IMS localization for a quartic double well

(a) A particle on the line has H = −d²/dx² + V with V = x⁴ − 8x² − 2x (ħ²/2m = 1). E₀ is its lowest energy. Bound E₀ from below by treating each well separately.
(b) As in (a), with V = x⁴ − 25x²/2 − 2x.
(c) As in (a), with V = x⁴ − 18x² − 2x.

Bounds are rounded outwards (lower ones down, upper ones up), and the cost α′² is rounded up. Gaps and percentages come from the rounded numbers as printed.

(a) Let J₊ = sin α and J₋ = cos α, where α rises linearly from 0 to π/2 across |x| < L. Then H = ΣJ(H − α′²)J. On each piece, −d²/dx² ≥ W′ − W² can use its own W; put U = V + W′ − W². With L = 1, the cost inside is α′² = π²/16 < 5/8.

Right piece. W = x² − 5x/64 − 61/16 gives U = 5x³/32 − 1561x²/4096 − 305x/512 − 3741/256. For x = 1 + t with t ≥ 0, U = 5t³/32 + 359t²/4096 − 1821t/2048 − 63217/4096, and
  U + 3221/200 = (t − 6/5)²(5t/32 + 29/64) + (39/4096)(t − 7/5)² ≥ 0
For |x| ≤ 1,
  U + 247/16 = (1 − x)[(x + 1)(1561/4096 − 5x/32) + 225/512] + 15/4096 ≥ 0
The piece's bound is min(−3221/200, −247/16 − 5/8) = −3221/200.

Left piece. W = x/2 + 1 gives U = x⁴ − 33x²/4 − 3x − 1/2. For x = −1 − t with t ≥ 0, U = t⁴ + 4t³ − 9t²/4 − 19t/2 − 19/4, and
  U + 93/8 = t⁴ + 4t³ − 9t²/4 − 19t/2 + 55/8 = (t − 1)²(t² + 6t + 3/4) + 8(t − 7/8)² ≥ 0
For |x| ≤ 1,
  U + 43/4 = x⁴ − 33x²/4 − 3x + 41/4 = (1 − x)[(x + 1)[(x + 1)(1 − x) + 25/4] + 3] ≥ 0
The piece's bound is min(−93/8, −43/4 − 5/8) = −93/8. Hence E₀ ≥ −3221/200 = −16.105.

Upper bound. The mean energy of any trial state is at least E₀. Take ψ = φ = e^(−2(x − 2)²), so that ψ′/φ = 8 − 4x. Averaging over the normalized φ², x is Gaussian with mean 2 and variance 1/8, so ⟨x⟩ = 2, ⟨x²⟩ = 33/8 and ⟨x⁴⟩ = 1219/64. Then
  kinetic = ⟨16x² − 64x + 64⟩ = 66 − 128 + 64 = 2
  potential = ⟨x⁴ − 8x² − 2x⟩ = 1219/64 − 33 − 4 = −1149/64
and E₀ ≤ 2 − 1149/64 = −1021/64 < −15.953.

So −16.105 ≤ E₀ ≤ −15.953, a gap of 3.7% of the zero-point energy (4.06). Numerically (uncertified) E₀ ≈ −16.0000. On the same scale the lower bound misses it by 2.6%, and the upper by 1.2%. One quadratic W for the whole line would reach about −16.000 (uncertified), so localizing gains nothing here.

(b) With L = 1, the cost inside is α′² = π²/16 < 5/8.

Right piece. W = x² − x/25 − 123/20 gives U = 2x³/25 − 126x²/625 − 123x/250 − 3029/80. For x = 1 + t with t ≥ 0, U = 2t³/25 + 24t²/625 − 819t/1250 − 384761/10000, and
  U + 15641/400 = 2t³/25 + 24t²/625 − 819t/1250 + 783/1250 = (t − 3/2)²(2t/25 + 174/625) ≥ 0
For |x| ≤ 1,
  U + 962/25 = 2x³/25 − 126x²/625 − 123x/250 + 247/400 = (1 − x)[(x + 1)(126/625 − 2x/25) + 103/250] + 39/10000 ≥ 0
The piece's bound is min(−15641/400, −962/25 − 5/8) = −7821/200.

Left piece. W = −x² − x + 3 gives U = −2x³ − 15x²/2 + 2x − 10. For x = −1 − t with t ≥ 0, U = 2t³ − 3t²/2 − 11t − 35/2, and
  U + 247/8 = 2t³ − 3t²/2 − 11t + 107/8 = (t − 3/2)²(2t + 1/2) + 4(t − 7/4)² ≥ 0
For |x| ≤ 1,
  U + 35/2 = −2x³ − 15x²/2 + 2x + 15/2 = (x + 1)(1 − x)(2x + 15/2) ≥ 0
The piece's bound is min(−247/8, −35/2 − 5/8) = −247/8. Hence E₀ ≥ −7821/200 = −39.105.

Upper bound. Take ψ = φ = e^(−5(x − 5/2)²/2), so that ψ′/φ = 25/2 − 5x. Averaging over the normalized φ², x is Gaussian with mean 5/2 and variance 1/10, so ⟨x⟩ = 5/2, ⟨x²⟩ = 127/20 and ⟨x⁴⟩ = 17137/400. Then
  kinetic = ⟨25x² − 125x + 625/4⟩ = 635/4 − 625/2 + 625/4 = 5/2
  potential = ⟨x⁴ − 25x²/2 − 2x⟩ = 17137/400 − 635/8 − 5 = −16613/400
and E₀ ≤ 5/2 − 16613/400 = −15613/400 < −39.032.

So −39.105 ≤ E₀ ≤ −39.032, a gap of 1.4% of the zero-point energy (5.04). Numerically (uncertified) E₀ ≈ −39.0625. On the same scale the lower bound misses it by 0.84%, and the upper by 0.61%. One quadratic W for the whole line would reach about −39.063 (uncertified), so localizing gains nothing here.

(c) With L = 1, the cost inside is α′² = π²/16 < 5/8.

Right piece. W = x² − x/50 − 447/50 gives U = x³/25 − 301x²/2500 − 447x/1250 − 199859/2500. For x = 1 + t with t ≥ 0, U = t³/25 − t²/2500 − 299t/625 − 100477/1250, and
  U + 4051/50 = t³/25 − t²/2500 − 299t/625 + 399/625 = (t − 2)²(t/25 + 399/2500) ≥ 0
For |x| ≤ 1,
  U + 40191/500 = x³/25 − 301x²/2500 − 447x/1250 + 274/625 = (1 − x)[(x + 1)(301/2500 − x/25) + 397/1250] + 1/2500 ≥ 0
The piece's bound is min(−4051/50, −40191/500 − 5/8) = −4051/50.

Left piece. W = −x² − x/2 + 7 gives U = −x³ − 17x²/4 + 3x − 99/2. For x = −1 − t with t ≥ 0, U = t³ − 5t²/4 − 17t/2 − 223/4, and
  U + 70 = t³ − 5t²/4 − 17t/2 + 57/4 = (t − 2)²(t + 1/2) + (9/4)(t − 7/3)² ≥ 0
For |x| ≤ 1,
  U + 223/4 = −x³ − 17x²/4 + 3x + 25/4 = (x + 1)[(1 − x)(x + 17/4) + 2] ≥ 0
The piece's bound is min(−70, −223/4 − 5/8) = −70. Hence E₀ ≥ −4051/50 = −81.02.

Upper bound. Take ψ = φ = e^(−3(x − 3)²), so that ψ′/φ = 18 − 6x. Averaging over the normalized φ², x is Gaussian with mean 3 and variance 1/12, so ⟨x⟩ = 3, ⟨x²⟩ = 109/12 and ⟨x⁴⟩ = 4105/48. Then
  kinetic = ⟨36x² − 216x + 324⟩ = 327 − 648 + 324 = 3
  potential = ⟨x⁴ − 18x² − 2x⟩ = 4105/48 − 327/2 − 6 = −4031/48
and E₀ ≤ 3 − 4031/48 = −3887/48 < −80.979.

So −81.020 ≤ E₀ ≤ −80.979, a gap of 0.68% of the zero-point energy (6.03). Numerically (uncertified) E₀ ≈ −81.0000. On the same scale the lower bound misses it by 0.33%, and the upper by 0.35%. One quadratic W for the whole line would reach about −81.000 (uncertified), so localizing gains nothing here.